Ranking five arrangements of Be₂H⁷⁺ at R = 1.5 bohr

Two electrons move in the continuum around fixed charges Z = 4, 4 and 1. In atomic units Ĥ is the sum of h = −∇²/2 − ΣZ/r for each electron and the Coulomb energies among the electrons and among the centres. With R = 1.5, the shapes are:
(a) Be(1), H and Be(2) lie on a line in that order, with spacing R (D∞h)
(b) Be(1), Be(2) and H lie on a line in that order, with spacing R (C∞v)
(c) Be(1) and Be(2) are each a distance R from H, at an angle of 90° (C2v, in the yz plane)
(d) Be(1) and Be(2) are each a distance R from H, at an angle of 120° (C2v, in the yz plane)
(e) Be(1), Be(2) and H form an equilateral triangle of side R (C2v, in the yz plane)
How are their lowest singlets and triplets ordered?

Bounds are rounded outwards (lower ones down, upper ones up). Widths come from the printed bounds.

Each shape's own Coulomb energy, and certified bounds on its lowest one-electron levels, are:

shape | centres' energy | lower bounds on the levels of h
(a) | 2·4/1.5 + 16/3 ≈ 10.667 | 1σg −10.015, 1σu −10.012, 2σg −5.315
(b) | 4/1.5 + 16/1.5 + 4/3 ≈ 14.667 | 1σ −11.417, 2σ −10.961, 3σ −5.490
(c) | 2·4/1.5 + 16/2.1213 ≈ 12.876 | 1a₁ −10.596, 1b₂ −10.548, 2a₁ −5.752
(d) | 2·4/1.5 + 16/2.598 ≈ 11.492 | 1a₁ −10.225, 1b₂ −10.215, 2a₁ −5.504
(e) | 2·4/1.5 + 16/1.5 = 16 | 1a₁ −11.544, 1b₂ −11.188, 2a₁ −6.008

The electrons' repulsion is positive, so filling those levels gives a lower bound, called bare. Bazley's bound restores part of the repulsion, by the Cauchy–Schwarz inequality 1/r₁₂ ≥ (Q r₁₂ Q)⁻¹ on a set Q of orbital pairs. Correlated Gaussians give the upper bound. If that lies below Bazley's bound ρ on the next level of the same symmetry (or a later one, if several are treated together), their residual, weighted by the inverse kinetic energy, gives a third lower bound (Temple and Lehmann). The lowest singlet has no node and so is totally symmetric, while for other spins the lower bounds are taken over every symmetry and Gaussians are tried in the likeliest. The leading configurations' weights are uncertified. Energies below include the centres' own, unrounded. Each enclosure's width is divided by the difference between the table's highest and lowest upper bounds, and braces group overlapping enclosures.

singlet | lowest found | bare | Bazley | best enclosure | width
(a) | ¹Σg⁺ (1σg)² 50% | −9.364 | −9.025 | [−9.0119663, −9.0119590] | 0.00025%
(b) | ¹Σ⁺ (1σ)² 44% | −8.168 | −7.105 | [−7.085355, −7.085223] | 0.0045%
(c) | ¹A₁ (1a₁)² 53% | −8.317 | −7.790 | [−7.7792213, −7.7791683] | 0.0018%
(d) | ¹A₁ (1a₁)² 50% | −8.959 | −8.559 | [−8.5504204, −8.5503983] | 0.00076%
(e) | ¹A₁ (1a₁)² 70% | −7.088 | −6.127 | [−6.109873, −6.109846] | 0.00093%

So (a) < (d) < (c) < (b) < (e), with (a) the lowest of these by at least 0.4615386. Of 10 comparisons with the upper bounds, the bare bounds settle 8, Bazley's 10 and the best 10. Without the centres' energy the order is (e) < (b) < (c) < (d) < (a).

triplet | lowest found | bare | Bazley | best enclosure | width
(a) | ³Σu⁺ 1σg 1σu over 99% | −9.361 | −9.025 | [−9.0119790, −9.0119500] | 0.00097%
(b) | ³Σ⁺ 1σ 2σ over 99% | −7.712 | −7.027 | [−7.0144638, −7.0144487] | 0.00051%
(c) | ³B₂ 1a₁ 1b₂ over 99% | −8.269 | −7.789 | [−7.7776440, −7.7776318] | 0.00041%
(d) | ³B₂ 1a₁ 1b₂ over 99% | −8.949 | −8.559 | [−8.55032788, −8.55032060] | 0.00024%
(e) | ³B₂ 1a₁ 1b₂ over 99% | −6.732 | −6.041 | [−6.0316505, −6.0316328] | 0.00059%

So (a) < (d) < (c) < (b) < (e), with (a) the lowest of these by at least 0.46162212. Of 10 comparisons with the upper bounds, the bare bounds settle 10, Bazley's 10 and the best 10. Without the centres' energy the order is (e) < (b) < (c) < (d) < (a).